Effective mass along ∇x from the ground state's density, in a body-centred tetragonal lattice with space group I4₁22

In the infinite continuum, H = −∇² + (∇²√ρ)/√ρ has ground state √ρ, where

ρ = 1 − 0.4 C₁ + 0.4 C₂
C₁ = cos x cos z + cos x sin z + cos y cos z − cos y sin z
C₂ = sin x sin y

The coordinates are the phases of the reciprocal basis vectors, in which ∇² = ∂x² + ∂y² + 0.25∂z². For small k along ∇x the lowest band is φ|k|². Bound φ = m/m*, which is also a mean-field condensate's superfluid fraction at this density.

Bounds are rounded outwards (lower ones down, upper ones up). Percentages come from the printed numbers.

For periodic u, the state √ρ exp(iκ(x + u)) has energy κ²J, where J = ⟨ρ|∇(x + u)|²⟩ is a mean over the cell. The best u is exact to order κ², so φ = min J. Subdividing the cell proves 0.19 ≤ ρ ≤ 1.81, so φ ≥ 0.19. By Cauchy–Schwarz, any conserved current also gives a lower bound. A uniform one gives φ ≥ 1/⟨1/ρ⟩ ≥ 0.75, and straight streamlines (Leggett) the mean of each line's harmonic mean, φ ≥ 0.85. At fixed x, ρ averages to 1, so no u(x) improves on φ ≤ 1.

Any u has a residual r = ∇·ρ∇(x + u), and correcting it would lower J by exactly ⟨r (−∇·ρ∇)⁻¹ r⟩. Replacing ρ there by its extremes puts the minimum between J − R/0.19 and J − R/1.81, where R = ⟨r (−∇²)⁻¹ r⟩. These eleven waves are needed, with −∇²f = tf:

wave | t | mean square
f₁ = sin x cos z + sin x sin z | 1.25 | 1/2
f₂ = cos x sin y | 2 | 1/4
f₃ = sin y cos z + sin y sin z | 1.25 | 1/2
f₄ = sin x cos y cos 2z | 3 | 1/8
f₅ = sin 2x | 4 | 1/2
f₆ = sin 2x sin 2z | 5 | 1/4
f₇ = sin(2x + y) sin z − sin(2x − y) cos z | 5.25 | 1/2
f₈ = sin(2x + y) cos z − sin(2x − y) sin z | 5.25 | 1/2
f₉ = sin(x + 2y) sin z + sin(x − 2y) cos z | 5.25 | 1/2
f₁₀ = sin(x + 2y) cos z + sin(x − 2y) sin z | 5.25 | 1/2
f₁₁ = sin 2x cos 2y | 8 | 1/4

∇x·∇C₁ = −f₁ and ∇x·∇C₂ = f₂. So u = 0 has r = 0.4 f₁ + 0.4 f₂ and R = 0.4²×(1/2)/1.25 + 0.4²×(1/4)/2 ≈ 0.08400, giving 0.557 ≤ φ ≤ 0.954, which gains nothing from below. Next vary u in f₁ and f₂.

−∇·(C₁∇f₁) = (3/2) f₄ + f₅ + (5/4) f₆
−∇·(C₂∇f₁) = (1/8) f₃ − (9/16) f₇ − (9/16) f₈
−∇·(C₁∇f₂) = (1/2) f₃ + (3/4) f₇ + (3/4) f₈ − (3/4) f₉ + (3/4) f₁₀
−∇·(C₂∇f₂) = (1/2) f₅ − f₁₁

With coefficients c₁ and c₂, J = 1 − 0.4 c₁ − 0.2 c₂ + 0.625 c₁² + 0.5 c₂². Near its minimum, u = 0.32 f₁ + 0.2 f₂ has J ≈ 0.9160 and
r = 0.024 f₃ + 0.192 f₄ + 0.088 f₅ + 0.16 f₆ + 0.132 f₇ + 0.132 f₈ − 0.06 f₉ + 0.06 f₁₀ + 0.08 f₁₁.
Then R ≈ 0.00822 (its largest parts being 20% from f₈, 20% from f₇ and 19% from f₄), so 0.872 ≤ φ ≤ 0.912. The best u has the symmetry of ∇x·∇ρ, and all such waves up to a cutoff give:

symmetrized waves in u | J ≤ | φ ≥ | φ ≤ | width/(1 − φ) | time
3 with t ≤ 2 | 0.916 | 0.873 | 0.912 | 41% | 0.9 ms
7 with t ≤ 3.25 | 0.915 | 0.878 | 0.911 | 35% | 2 ms
16 with t ≤ 6 | 0.9071 | 0.8996 | 0.9063 | 7.1% | 1 ms
37 with t ≤ 11 | 0.9057 | 0.9037 | 0.9055 | 1.9% | 3 ms
85 with t ≤ 19 | 0.90522 | 0.90480 | 0.90517 | 0.39% | 7 ms
190 with t ≤ 32 | 0.905111 | 0.905062 | 0.905106 | 0.046% | 19 ms
432 with t ≤ 55.25 | 0.9050972 | 0.9050943 | 0.9050969 | 0.0027% | 25 ms

So 1.1048540 ≤ m*/m ≤ 1.1048573. Second order in ρ − 1 gives 1 − 0.08400, which is provably too high, by about 11% of 1 − φ. Along ∇z, φ lies in [0.9645, 0.9646], so that direction is lighter.

Changing the modulation gives:

ρ | second order | certified φ
1 − 0.2 C₁ + 0.2 C₂ | 0.9790 | [0.9784, 0.9785]
1 + 0.4 C₂ | 0.9800 | [0.9795, 0.9796]
1 − 0.4 C₁ | 0.9360 | [0.9299, 0.9300]